The best shape of cluster for the t–J model on the square bilayer at n = 2/3

Spin-½ electrons move on an infinite two-dimensional lattice with sites A and B in each cell, and the operators c are projected so that no site is doubly occupied. Each cell's bonds, with the far end's cell offset in brackets, are of two types:
  α: A–A(1,0), B–B(1,0), A–A(0,1), B–B(0,1)
  β (between the layers): A–B
Each site has five bonds.

  H = Σ_bonds [−t T_ij + J(S_i·S_j − (1/4) n_i n_j)],

with T_ij = Σ_σ (c†_iσ c_jσ + h.c.), n_i = n_i↑ + n_i↓ and S_i the spin at i. Here t = 1 and J = 1.5. There are n = 2/3 electrons per site, or 4/3 per cell, and e is the ground-state energy per site.

Which of these clusters of six sites gives the highest lower bound on e? Sites are named by position, so B10 is site B of cell (1,0).
  (a) A00 B00 A01 A11 A20 A21
  (b) A01 A02 A10 A11 B11 A21
  (c) A01 B01 A10 A11 A12 A21
  (d) A01 A10 A11 B11 A12 A21
  (e) A00 A01 B01 A02 A10 A11
  (f) A01 B01 A10 A11 B11 B12
  (g) A00 B00 A01 A10 A11 B11
  (h) A00 B00 A01 B01 A10 A11
  (i) A00 B00 A01 B01 A10 B10

Bounds are rounded outwards (lower ones down, upper ones up), and a tiny safety margin can shift even round values. Gaps come from the printed numbers.

Averaging a ground state over the lattice's symmetries keeps its energy and gives equivalent terms equal means. All sites are equivalent. So if a cluster operator h has the same total coefficient, for each type of term, as one cell of H − μ Σ n_i, then 2e − (4/3)μ = ⟨h⟩, which is at least the lowest level λ of h over all sectors of particle number and Sᶻ. Each bound has its own best μ, and a cluster's means refer to a mixture of the lowest states of h with the right density. A cell has four α bonds and one β bond, so with the sites numbered as listed, equal weights are:
cluster | bonds | shape | weight of a bond (α, β) | of a site
(a) | α 13 34 46 56, β 12 | path | 1, 1 | 1/3
(b) | α 12 14 34 46, β 45 | tree | 1, 1 | 1/3
(c) | α 14 34 45 46, β 12 | tree | 1, 1 | 1/3
(d) | α 13 23 35 36, β 34 | star | 1, 1 | 1/3
(e) | α 12 15 24 26 56, β 23 | 4-ring, two dangling sites | 4/5, 1 | 1/3
(f) | α 14 25 34 56, β 12 45 | 4-ring, two dangling sites | 1, 1/2 | 1/3
(g) | α 13 14 35 45, β 12 56 | 4-ring, two dangling sites | 1, 1/2 | 1/3
(h) | α 13 15 24 36 56, β 12 34 | two 4-rings | 4/5, 1/2 | 1/3
(i) | α 13 15 24 26, β 12 34 56 | two 4-rings | 1, 1/3 | 1/3

Upper bounds come from trial states. Uncorrelated sites, filled at random, have energy −5/12. A Fermi sea with one fixed spin direction on each site in a doubled cell (a net spin of 0.08 per site, densities that differ by up to 0.71 on equivalent sites) gives e ≤ −1.2405. Separate strips holding 4/5 of the bonds, in matrix-product states of bond dimension 120, give e ≤ −1.4834. A gap is the distance from a lower bound to −1.4834, relative to the energy −5/12 + 1.4834 ≈ 1.0667 gained over the uncorrelated sites.

Each bound is at its best μ. N lists the particle numbers in one optimal mixture, with uncertified probabilities.
cluster | equal weights | optimized weights | gap | N | seconds
(a) | −2.6148 | −2.5301 | 98% | 3 (0.02), 4 (0.96), 5 (0.02) | 0.3
(b) | −2.4038 | −2.1276 | 60% | 2 (0.044), 3 (0.324), 4 (0.221), 5 (0.411) | 0.3
(c) | −2.4038 | −2.1938 | 67% | 3 (0.11), 4 (0.78), 5 (0.11) | 0.2
(d) | −2.0441 | −1.9445 | 43% | 2 (0.21), 3 (0.28), 4 (0.12), 5 (0.09), 6 (0.30) | 0.1
(e) | −2.2774 | −2.1131 | 59% | 4 (0.99), others (0.01) | 0.3
(f) | −2.5033 | −2.4637 | 92% | 4 | 0.2
(g) | −2.4039 | −2.2350 | 70% | 4 | 0.1
(h) | −2.2783 | −2.1825 | 66% | 3 (0.32), 4 (0.42), 5 (0.20), 6 (0.06) | 0.2
(i) | −2.4712 | −2.4483 | 90% | 4 | <0.1

Cluster (d) is best either way. More bonds do not settle it: (h) has 7, against 5 in (d). Reweighting helps (b) most, by 0.2762.

The weights of (a), at μ = −1.71, round to
  h = −1.64 T_13 − 1.56 T_34 − 0.75 T_46 − 0.05 T_56 − T_12 + 2.5 S_1·S_3 + 2.44 S_3·S_4 + 1.1 S_4·S_6 − 0.04 S_5·S_6 + 1.5 S_1·S_2 − 0.63 n_1 n_3 − 0.4 n_3 n_4 − 0.33 n_4 n_6 − 0.14 n_5 n_6 − 0.375 n_1 n_2 + 0.94 n_1 + 0.35 n_2 + 0.98 n_3 + 0.7 n_4 + 0.08 n_5 + 0.37 n_6.
With 0, 1, 2, … electrons the lowest levels are about 0.00, −1.58, −2.65, −2.781, −2.781, −2.780, −2.00. The proved minimum gives e ≥ [−2.7814 − 1.71 × 4/3]/2 = −2.5307. A separate certificate, not shown, has less rounded coefficients, and its own minimum over all particle numbers gives −2.5301.

The weights of (e), at μ = −0.73, round to
  h = −2.14(T_12 + T_26)/2 − 0.77(T_15 + T_56)/2 − 1.09 T_24 − T_23 + 4.15(S_1·S_2 + S_2·S_6)/2 + 0.24(S_1·S_5 + S_5·S_6)/2 + 1.61 S_2·S_4 + 1.5 S_2·S_3 − 0.17(n_1 n_2 + n_2 n_6)/2 − 0.8(n_1 n_5 + n_5 n_6)/2 − 0.53 n_2 n_4 − 0.375 n_2 n_3 + 0.6 n_2 + 0.17 n_3 + 0.26 n_4 + 0.43 n_5.
The levels are about 0.00, −1.82, −3.15, −3.254, −3.253, −3.238, −3.252. The proved minimum gives e ≥ [−3.2539 − 0.73 × 4/3]/2 ≥ −2.1137. A separate certificate with less rounded coefficients gives −2.1131.

For (d), at μ = −0.92, h is the sum over rows of the coefficient times the average of the operators.
operators | equal share | mean at equal shares (uncertified) | optimized coefficient, rounded
n_i, total 1.84:
  n_1, n_2, n_5, n_6 | 2/3 | 0.64 | 0
  n_3 | 1/6 | 0.81 | 1.84
  n_4 | 1/6 | 0.64 | 0
The terms that leave no choice add −4(T_13 + T_23 + T_35 + T_36)/4 − T_34 + 6(S_1·S_3 + S_2·S_3 + S_3·S_5 + S_3·S_6)/4 − 1.5(n_1 n_3 + n_2 n_3 + n_3 n_5 + n_3 n_6)/4 + 1.5 S_3·S_4 − 0.375 n_3 n_4.
The levels are about 0.00, −1.50, −2.664, −2.663, −2.663, −2.663, −2.660. The proved minimum gives e ≥ [−2.6636 − 0.92 × 4/3]/2 ≥ −1.9452. A separate certificate with less rounded coefficients gives −1.9445. Equal weights let ⟨n_3⟩ exceed ⟨n_4⟩ by 0.17, and the optimum brings both to about 0.67.

The gap 0.4611 of (d) splits among the terms of H by the difference of their uncertified means:
term | coefficient per site | mean in the bound | in the best trial state | part of the gap
T_ij on α bonds | −2 | 0.35587 | 0.25815 | 0.1954
T_ij on β bonds | −0.5 | 0.35429 | 0.31577 | 0.0193
S_i·S_j on α bonds | 3 | −0.16566 | −0.09774 | 0.2038
n_i n_j on α bonds | −0.75 | 0.46316 | 0.42744 | 0.0268
S_i·S_j on β bonds | 0.75 | −0.16516 | −0.15136 | 0.0104
n_i n_j on β bonds | −0.1875 | 0.46576 | 0.43694 | 0.0054

Two shapes can share H, each adding its own λ. Pairing (d) with (a), (b), (c), (e), (f), (g), (h) or (i) gains nothing at this precision.

Result: −1.9445 ≤ e ≤ −1.4834, a gap of 43%. The lower bound comes from the separate certificate for cluster (d). The best mean-field energy found, −1.2405, is too high by 0.2429 to 0.7040.

With J tripled, the optimized bounds become (a) −5.3828, (b) −4.7019, (c) −4.9372, (d) −4.5001, (e) −4.7008, (f) −5.0855, (g) −5.0408, (h) −5.0651 and (i) −5.0812, so the lead is unchanged.